Ising model on the hcp lattice, with J₁, J₁′, J₂, Y and h

The infinite hcp lattice consists of the integer points (x, y, z) with x − y ≡ 0 mod 3 for even z and x − y ≡ 1 mod 3 for odd z, with metric R² = x² + xy + y² + 2z². Each site has a spin σ = ±1, and H = Σ J σᵢσⱼ + Σ Y σᵢσⱼσₖσₗ − Σ h σᵢ, counting each pair once, with couplings labelled by symmetry class. Y acts on every image of the regular tetrahedron (2,−1,0), (0,0,0), (1,1,0), (1,0,1) (2 per site).

class | R² | example | pairs per site
1 | 3 | (0,0,0) to (1,1,0), Δz = 0 | 3
1′ | 3 | (0,0,0) to (1,0,1), Δz = ±1 | 3
2 | 6 | (0,0,0) to (0,2,1) | 3

Bound the ground-state energy per site, E₀, for (J₁, J₁′, J₂, Y, h) = (5, −1, −4, 1, 6), (10, −2, 2, 1, 29), (8, 7, 5, −1, 46), (4, 4, 1, 1, 23) and (8, −4, 3, 3, 46).

With spatial averages M = ⟨σ⟩, C = ⟨σᵢσⱼ⟩ and U = ⟨σᵢσⱼσₖσₗ⟩, the energy per site is E = 3J₁C₁ + 3J₁′C₁′ + 3J₂C₂ + 2YU − hM. An inequality that holds in every state of a small cluster can be averaged over all the cluster's symmetry images. That makes it a linear constraint on these moments in any configuration, periodic or not. Below, a, b, c, … are the values on a cluster's sites, in order, and brackets give the classes of their pairs. Each step adds a constraint that the last optimum violates, and minimizes E again. The steps were picked from a wider search, with the final certificate known.

For (5, −1, −4, 1, 6), E = −6M + 15C₁ − 3C₁′ − 12C₂ + 2U. Term by term, E ≥ −38 at the moments (M, C₁, C₁′, C₂, U) = (1, −1, 1, 1, −1).
On the pair a (0,0,0), b (1,1,0) [in class 1], L₁ = ⟨(1−a)(1−b)⟩ = 1 − 2M + C₁ ≥ 0. It was −2 at the last optimum; now linear programming gives E ≥ −32 at (0, −1, 1, 1, −1).
On the equilateral triangle a (0,0,0), b (1,1,0), c (−1,2,0) [all pairs in class 1], ⟨(a+b+c)²⟩ = 3 + 6C₁ ≥ 1, as the sum is odd, so L₂ = 1 + 3C₁ ≥ 0. It was −2; now E ≥ −24 at (1/3, −1/3, 1, 1, −1).
On (0,0,0), (1,1,0), (0,2,1) [ab in class 1; bc in 1′; ac in 2], (a+b−c)² ≥ 1 gives L₃ = 1 + C₁ − C₁′ − C₂ ≥ 0. It was −4/3; now E ≥ −20 at (1/3, −1/3, −1/3, 1, −1).
On the regular tetrahedron a (2,−1,0), b (0,0,0), c (1,1,0), d (1,0,1) [ab, ac, bc in 1; ad, bd, cd in 1′], ⟨(a+b+c+d−1)²⟩ = 5 − 8M + 6C₁ + 6C₁′ ≥ 1, so L₄ = 2 − 4M + 3C₁ + 3C₁′ ≥ 0. It was −4/3; now E ≥ −18 at (0, −1/3, −1/3, 1, −1).
On the regular tetrahedron a (2,−1,0), b (0,0,0), c (1,1,0), d (1,0,1) [ab, ac, bc in 1; ad, bd, cd in 1′; abcd in U], ⟨(1−a)(1−b)(1−c)(1−d) + (1+a)(1+b)(1+c)(1+d)⟩ = 2 + 6C₁ + 6C₁′ + 2U, so L₅ = 1 + 3C₁ + 3C₁′ + U ≥ 0. It was −2; now E ≥ −17 at (1/2, 0, 0, 1, −1).
The certificate is E + 17 = 3L₁ + (15/2)L₃ + (3/2)L₅ + (9/2)(1 − C₂) + (1/2)(1 + U), in which no term is negative. From above, a search of periodic cells suggests σ = −1 only at (0,0,0), (0,2,1), with periods (0,0,2), (2,2,0), (−2,4,0) (8-site cell, D0₁₉ order). Per cell 12 of 24, 12 of 24 and 0 of 24 pairs are antiparallel, which matches the optimum, so E₀ = −17.
Relative to the ordering energy (a uniformly random configuration’s energy minus this one’s), 17, the gap went 124%, 88%, 41%, 18%, 5.9%, 0, and dropping one constraint reopens it to 41% (L₃) or 5.9% (L₅). Dropping just L₁ costs nothing. For general couplings the multipliers are h/2 on L₁, (6J₁ − 6J₁′ − h)/4 on L₃, (6J₁ + 6J₁′ − h)/12 on L₅, (6J₁′ + h − 6J₁ − 12J₂)/4 on (1 − C₂) and (24Y + h − 6J₁ − 6J₁′)/12 on (1 + U). Varying h alone, the proof holds for 0 ≤ h ≤ 24.

For (10, −2, 2, 1, 29), E = −29M + 30C₁ − 6C₁′ + 6C₂ + 2U. With L₁ to L₅, E ≥ −101/3 at (1/3, −1/3, 1, −1, −1).
On (0,0,0), (0,2,1) [in class 2], L₆ = ⟨(1−a)(1−b)⟩ = 1 − 2M + C₂ ≥ 0. It was −2/3; now E ≥ −89/3 at (1/3, −1/3, 1, −1/3, −1).
On (0,0,0), (1,1,0), (1,0,1) [ab in 1; ac, bc in 1′], (a+b−c)² ≥ 1 gives L₇ = 1 + C₁ − 2C₁′ ≥ 0. It was −4/3; now E ≥ −77/3 at (1/3, −1/3, 1/3, −1/3, −1).
On the sites of L₄, ⟨(a+b+c−d−1)²⟩ = 5 − 4M + 6C₁ − 6C₁′ ≥ 1, so L₈ = 2 − 2M + 3C₁ − 3C₁′ ≥ 0. It was −2/3; now E ≥ −23 at (1/3, −1/3, 1/9, −1/3, −1/3).
On a (0,0,0), b (1,1,0), c (−1,2,0), d (1,0,1), e (0,2,1) [ab, ac, bc, de in 1; ad, bd, be, ce in 1′; ae, cd in 2], ⟨(a+b+c+d+e−2)²⟩ = 9 − 20M + 8C₁ + 8C₁′ + 4C₂ ≥ 1, so L₉ = 2 − 5M + 2C₁ + 2C₁′ + C₂ ≥ 0. It was −4/9; now E ≥ −287/13 at (3/13, −1/3, 7/39, −7/13, −7/13).
On a (2,−1,0), b (0,0,0), c (3,0,0), d (1,1,0), e (1,0,1), add these lines, whose means follow the arrows:
  −2(a + b + c + d) → −8M
  2(ac + cd) + ab + ad + bd → 7C₁
  ae + de − be → C₁′
  2ce → 2C₂
  abde → U
Over 2⁵ states the least sum is −5, so L₁₀ = 5 − 8M + 7C₁ + C₁′ + 2C₂ + U ≥ 0. It was −8/13; now E ≥ −271/13 at (3/13, −1/3, 7/39, −7/13, 1/13).
On the sites of L₅, ⟨(1−a)(1−b)(1−c)(1+d) + (1+a)(1+b)(1+c)(1−d)⟩ = 2 + 6C₁ − 6C₁′ − 2U, so L₁₁ = 1 + 3C₁ − 3C₁′ − U ≥ 0. It was −8/13; now E ≥ −61/3 at (1/3, −1/3, 1/9, 1/9, −1/3).
The certificate is E + 61/3 = (7/3)L₈ + (1/3)L₉ + (17/6)L₁₀ + (5/6)L₁₁. Take σ = −1 only where x ≡ 0 mod 3 (6-site cell). Per cell 12 of 18, 8 of 18 and 8 of 18 pairs are antiparallel, which matches the optimum, so E₀ = −61/3.
Relative to the ordering energy, 61/3, the gap went 66%, 46%, 26%, 13%, 8.6%, 2.5%, 0, and dropping one constraint reopens it to 6.6% (L₈), 0.33% (L₉), 8.6% (L₁₀) or 2.5% (L₁₁). For general couplings the multipliers are 3J₁ + 3J₁′ − 12J₂ on L₁, (11J₂ + 2Y + h − 6J₁ − 7J₁′)/3 on L₈, (14J₂ + h − 6J₁ − 4J₁′ − 4Y)/3 on L₉, (6J₁ + 4J₁′ − 5J₂ + 4Y − h)/6 on L₁₀ and (6J₁ + 4J₁′ − 5J₂ − 8Y − h)/6 on L₁₁. Varying h alone, the proof holds for 28 ≤ h ≤ 34. Below 28 the structure is beaten by σ = −1 only where x + y + z ≡ 0 mod 2 (4-site cell), with moments (0, −1/3, 1/3, −1, −1).

For (8, 7, 5, −1, 46), E = −46M + 24C₁ + 21C₁′ + 15C₂ − 2U. With L₁ to L₁₁, E ≥ −434/15 at (−1/15, −1/3, −1/3, −1, 1).
On the regular octahedron a (0,0,0), b (1,1,0), c (−1,2,0), d (1,0,1), e (−1,1,1), f (0,2,1) [ab, ac, bc, de, df, ef in 1; ad, ae, bd, bf, ce, cf in 1′; af, be, cd in 2], ⟨(a+b+c+d+e+f−1)²⟩ = 7 − 12M + 12C₁ + 12C₁′ + 6C₂ ≥ 1, so L₁₂ = 1 − 2M + 2C₁ + 2C₁′ + C₂ ≥ 0. It was −6/5; now E ≥ −67/3 at (1/3, 0, 0, −1/3, 1).
On the regular tetrahedron a (2,−1,0), b (0,0,0), c (1,1,0), d (1,0,1), add:
  −2(a + b + c + d) → −8M
  ab + ac + bc → 3C₁
  ad + bd + cd → 3C₁′
  −abcd → −U
Over 2⁴ states the least sum is −3, so L₁₃ = 3 − 8M + 3C₁ + 3C₁′ − U ≥ 0. It was −2/3; now E ≥ −64/3 at (1/3, −1/9, 1/9, −1/3, 1/3).
The certificate is E + 64/3 = 6L₆ + (4/3)L₉ + (1/2)L₁₁ + (23/3)L₁₂ + (3/2)L₁₃. Take σ = −1 only where x + y + 3z ≡ 0, 2 mod 6 (12-site cell). Per cell 20 of 36, 16 of 36 and 24 of 36 pairs are antiparallel, which matches the optimum, so E₀ = −64/3.
Relative to the ordering energy, 64/3, the gap went 36%, 4.7%, 0, and dropping one constraint reopens it to 16% (L₆), 1.3% (L₉), 2.0% (L₁₁), 36% (L₁₂) or 4.7% (L₁₃). As C₁ = −1/9 − (1/2)L₆ + (4/9)L₉ + (1/6)L₁₁ + (1/18)L₁₂ − (1/6)L₁₃, any configuration within ε of E₀ has −1/9 − (1/9)ε ≤ C₁ ≤ −1/9 + (1/3)ε.

For (4, 4, 1, 1, 23), E = −23M + 12C₁ + 12C₁′ + 3C₂ + 2U. With L₁ to L₁₃, E ≥ −12 at (1/2, 0, 0, 1/2, −1).
On the sites of L₁₂, ⟨(a+b+c+d+e+f−3)²⟩ = 15 − 36M + 12C₁ + 12C₁′ + 6C₂ ≥ 1, so L₁₄ = 7 − 18M + 6C₁ + 6C₁′ + 3C₂ ≥ 0. It was −1/2; now E ≥ −23/2 at (1/2, 0, 0, 2/3, −1).
The certificate is E + 23/2 = (11/8)L₅ + (5/8)L₁₃ + L₁₄ + (5/4)(1 + U). Take σ = −1 only where y + 2z ≡ 0 mod 4 (8-site cell). Per cell 12 of 24, 12 of 24 and 4 of 24 pairs are antiparallel, which matches the optimum, so E₀ = −23/2.
Relative to the ordering energy, 23/2, the gap went 4.3%, 0, and dropping one constraint reopens it to 4.3% (L₅) or 4.3% (L₁₄). Dropping just L₁₃ costs nothing. The simpler choice of σ = −1 only where x ≡ 0 mod 3 (6-site cell) has moments (1/3, −1/3, 1/9, 1/9, −1/3), so the certificate's nonzero term is 1 + U = 2/3, and it lies (5/4)·(2/3) = 5/6 above the lower bound.

For (8, −4, 3, 3, 46), E = −46M + 24C₁ − 12C₁′ + 9C₂ + 6U. With L₁ to L₁₄, E ≥ −33 at (1/2, 0, 1/3, 0, −1).
On the sites of L₁₃, add:
  2d − 2(a + b + c) → −4M
  ab + ac + bc → 3C₁
  −(ad + bd + cd) → −3C₁′
  abcd → U
Over 2⁴ states the least sum is −3, so L₁₅ = 3 − 4M + 3C₁ − 3C₁′ + U ≥ 0. It was −1; now E ≥ −85/3 at (1/3, −2/9, 2/9, −1/3, −1/3).
On a (2,−1,0), b (0,0,0), c (−2,1,0), d (1,1,0), e (−1,2,0), f (0,3,0), g (0,−1,1), k (1,0,1), l (−1,1,1), m (2,1,1), o (0,2,1), p (−2,3,1), add:
  −2(a + c + f + g + m + p) − 4(b + d + e + k + l + o) → −36M
  ab + ad + bc + bd + be + ce + de + df + ef + gk + gl + kl + km + ko + lo + lp + mo + op → 18C₁
  −(ak + bg + cl + dm + ep + fo) → −6C₁′
  2(bo + dl + ek) → 6C₂
  abdk + bcel + bgkl + defo + dkmo + elop → 6U
Over 2¹² states the least sum is −20, so L₁₆ = 10 − 18M + 9C₁ − 3C₁′ + 3C₂ + 3U ≥ 0. It was −2/3; now E ≥ −27 at (1/2, 0, 1/3, 0, 0).
The certificate is E + 27 = 3L₆ + 2L₈ + 2L₁₆. Take σ = −1 only where x + y + z ≡ 0 mod 2 (4-site cell). Per cell 8 of 12, 4 of 12 and 12 of 12 pairs are antiparallel, and the moments are (0, −1/3, 1/3, −1, −1), so E₀ = −27.
Relative to the ordering energy, 27, the gap went 22%, 4.9%, 0, and dropping one constraint reopens it to 18% (L₆) or 4.9% (L₁₆). Dropping just L₈ costs nothing. The simpler choice of σ = +1 everywhere has moments (1, 1, 1, 1, 1), so the certificate's nonzero term is L₁₆ = 4, and it lies 2·4 = 8 above the lower bound.

The searches whose results were kept took 0.3 s, with candidate clusters and inequalities already listed.